16 s and d bosons between the U(5), O(6) and SU(3) limits: the lowest L = 6 level

In the interacting boson model of a nucleus, 16 bosons occupy one s and five d states. With n_d the number of d bosons, d̃_m = (−1)^m d_(−m) and T_k = [d† × d̃] coupled to rank k,
H = 30 n_d − Q·Q, Q = d†s + s†d̃ − 0.6 (√7/2) T₂,
in units of the quadrupole strength. Bound E, the lowest energy with angular momentum L = 6.

After allowing for any numerical error, bounds are rounded outwards (lower ones down, upper ones up), and gaps come from the printed numbers. In the pair matrices, diagonal elements are rounded down, and the others away from zero.

Q = 0.4 Q′ + 0.6 Q″ mixes generators of O(6) and SU(3), so Q·Q = 0.4 Q′·Q′ + 0.6 Q″·Q″ − 0.42 T₂·T₂. In the labels σ of O(6) and τ of O(5), Q′·Q′ = σ(σ + 4) − τ(τ + 3), while Q″·Q″ = C/2 − 3L(L + 1)/8 with the SU(3) Casimir C = λ² + μ² + λμ + 3λ + 3μ, and T₂·T₂ = [4n_d(n_d + 5) − 4τ(τ + 3) + L(L + 1)]/14. So at L = 6, H = f − 0.4 σ(σ + 4) − 0.3 C, with f = 30.6 n_d + 0.12 n_d² + 0.28 τ(τ + 3) + 10.71, and E is at least the sum of the parts' minima. This L allows τ = 3, 4, 5, 6, 7, … with n_d = τ, τ + 2, …, and f is least at n_d = 3, τ = 3. With σ ≤ 16 and C ≤ 32·35 (at λ = 32, μ = 0), E ≥ 108.63 − 128 − 336 ≥ −355.37. The first two parts both conserve τ, and together are tridiagonal in n_d, since σ(σ + 4) = 16·20 − P†P with P = d̃·d̃ − s². At τ = 3 the diagonal is (43.03, 96.55, 157.43, 225.67, 301.27, 384.23, 474.55) and the off-diagonal −0.4·(√3432, √5720, √6480, √5712, √3800, √1512), with no eigenvalue below 33.16. Next, τ = 4 has none below 58.45, τ = 5 none below 85.57 and τ = 6 none below 114.44, nor do the remaining τ. So E ≥ 33.16 − 336 ≥ −302.84.

H is also a sum over 120 pairs, once one-body terms are shared among 15 partners. On the pair states (s², d²) of spin 0, (sd, d²) of spin 2 and d² of spin 4, the pair Hamiltonian, rounded so that its lowest eigenvalues can only fall, is [−0.6667, −4.4722; −4.4722, 2.5226], [−0.442, 2.245; 2.245, 4.0526] and 3.4226, with lowest eigenvalues ≥ −3.8201, −1.3713 and 3.4226. So E ≥ 120·(−3.8201) ≥ −458.42. Fixing ⟨L·L⟩ = 42 gives −250.34. That optimum is no state, since its unrounded moments give ⟨|d†s − s†d̃|²⟩ ≈ −227 and ⟨T₃·T₃⟩ ≈ −24.

Squares of one-body operators can't be negative, so they can be subtracted from H first, as can any multiple of L·L − 42, which vanishes in this sector. The best choice, rounded, is O₁†·O₁ + 0.59 (L·L − 42), with O₁ = −0.4 d†s + 0.6 s†d̃ + 0.1 (√7/2) T₂. The pair matrices become [−0.5669, −3.3989; −3.3989, 9.2518], [−1.07, 2.2076; 2.2076, 7.2843] and −1.6232, with lowest eigenvalues ≥ −1.6287, −1.6175 and −1.6232. So E ≥ 120·(−1.6287) ≥ −195.45. Unrounded, the bound is −194.77. Reoptimized, it falls to −209.35 without the squares of rank 2, while any other one kind can be left out to these digits.

The lowest L = 6 states of the three symmetry limits, and diagonalization (714 states), give upper bounds. The relaxations' moments are uncertified.
source | bound on E | ⟨n_d⟩ | ⟨n_d²⟩ | ⟨Q·Q⟩
U(5) vibrator | ≤ −58.96 | 3.00 | 9.00 | 148.97
O(6) γ-soft rotor | ≤ −90.89 | 7.59 | 61.48 | 318.55
SU(3) rotor | ≤ −95.75 | 10.55 | 114.82 | 412.20
diagonalization | ≤ −180.95 | 6.44 | 45.00 | 374.10
with squares (40 ms) | ≥ −194.77 | 5.76 | 43.44 | 367.55
pairs and L·L (30 ms) | ≥ −250.34 | 4.26 | 68.14 | 378.09
So −194.77 ≤ E ≤ −180.95, with the lower bound from the unrounded squares, which aren't printed. Relative to the quadrupole energy 374.10, the gaps are 47% for the separate Casimirs, 33% for the tridiagonal bound, 19% for pairs with ⟨L·L⟩ fixed and 3.7% with squares. Those last two fix only the mean of L·L, and mixing 7/176 of the true L = 32 level into the L = 0 one meets that at the energy (7/176)·410.72 + (169/176)·(−212.34) ≈ −187.56, which no positivity condition could exclude.

Two lower bounds and the upper bound, for even L up to 8:
L | tridiagonal | with squares | E ≤
0 | −376.98 | −219.34 | −212.34
2 | −356.57 | −215.88 | −207.63
4 | −331.78 | −207.72 | −197.02
6 | −302.84 | −194.77 | −180.95
8 | −269.90 | −177.07 | −159.84
E(2) − E(0) lies between −3.54 and 11.71, so these bounds don't order the two.